Two electrons in a double well, in one dimension

Two electrons (ħ = m = 1) move in the continuum on the whole line, in the potential v(x) = −3/cosh²(x + 1.25) − 3/cosh²(x − 1.25). They have the softened Coulomb repulsion w(r) = 0.5/√(r² + 1). E is the lowest singlet, and E′ the lowest triplet.

Bounds, including those on v, orbital energies and Onsager's cost, are rounded outwards (lower ones down, upper ones up). Gaps and the percentage recovered come from the printed numbers.

Cutting the line at ±6 with Neumann conditions can only lower E, and v ≥ −0.001 outside. With one or two electrons out there, their repulsion dropped and the rest bounded as below, the energy is at least −2.289 − 0.001 = −2.290 or −2 × 0.001 = −0.002. So a lower bound for |x| < 6 holds on the whole line, up to −2.290.

Inside the cuts, orbitals 1 to 3 have energies of at least −2.289, −2.001, −0.834. Dropping w gives E ≥ −2 × 2.289 = −4.578.

Onsager: w is positive definite, so the two electrons with countercharges 0.9 and 0.9 at −1.25 and 1.25 have energy ≥ 0, self-terms included. In place of their repulsion, v gains 0.9w(|x + 1.25|) + 0.9w(|x − 1.25|), at a cost of ½(2 + 0.9² + 0.9²)w(0) + 0.81w(2.5) ≤ 1.056. The new levels inside the cuts give E ≥ −2 × 1.705 − 1.056 = −4.466, recovering 36% of w's effect (about 0.310).

A preliminary trial state gives E ≤ −4.26. Bazley's inequality w ≥ P[P(w + c)⁻¹P]⁻¹P − c holds for any projection P and shift c > 0. If P keeps the orbital products with energy under the cutoff −4.26 + c, all others stay at or above −4.26, and a finite matrix gives the bound. For the orbitals (1,1) alone, ⟨w⟩ ≈ 0.328 would become 1/1.997 − 0.2 ≈ 0.301 at c = 0.2. The cutoff −4.06 keeps (1,1) and (1,2), where 1/(w + 0.2) ≈ [[1.997, 0], [0, 1.676]]. From unrounded entries and orbital energies, H becomes [[−4.2753, 0], [0, −3.8913]], which gives −4.276. The final trial state's main configurations in the first eight orbitals have these uncertified weights.
orbitals | energy | in that matrix's lowest state | in the final trial state
(1,1) | −2 × 2.289 = −4.578 | 1.0000 | 0.9689
(2,2) | −2 × 2.001 = −4.002 | left out | 0.0297
(1,3) | −2.289 − 0.834 = −3.123 | left out | 0.0013
all others | – | under 0.0005 | 0.0001

Rayleigh–Ritz with walls at ±6 gives upper bounds, and gaps are relative to w's effect, 0.310.
c | cutoff | Neumann states | lower | upper | gap | time
0.2 | −4.06 | 2 | −4.276 | −4.248 | 9.0% | 20 ms
2 | −2.26 | 6 | −4.26766 | −4.26714 | 0.17% | 20 ms
3 | −1.26 | 15 | −4.26755 | −4.26742 | 0.042% | 20 ms
5 | 0.74 | 38 | −4.267511 | −4.267479 | 0.010% | 30 ms
10 | 5.74 | 101 | −4.2675036 | −4.2675004 | 0.0010% | 30 ms
At the fixed cutoff 0.74, c = 0.25 gives −4.2677474, c = 2.5 gives −4.2675344, c = 5 gives −4.2675103 and c = 5.5 gives only the omitted states' 0.74 − 5.5 = −4.76. Altogether −4.2675036 ≤ E ≤ −4.2675004.

The same method encloses the other state.
state | bound without w (inside the cuts) | main orbitals and weight | lower | upper | minus E
lowest triplet | −4.290 | (1,2), over 99% | −4.077904 | −4.077891 | [0.1895964, 0.1896126]

Other repulsions give:
w | E | E′ − E
0.05/√(r² + 1) | [−4.54343, −4.54342] | [0.27664, 0.27667]
0.125/√(r² + 1) | [−4.49525, −4.49524] | [0.26023, 0.26025]
0.25/√(r² + 1) | [−4.41690, −4.41689] | [0.23457, 0.23459]
0.75/√(r² + 1) | [−4.12749, −4.12748] | [0.15276, 0.15279]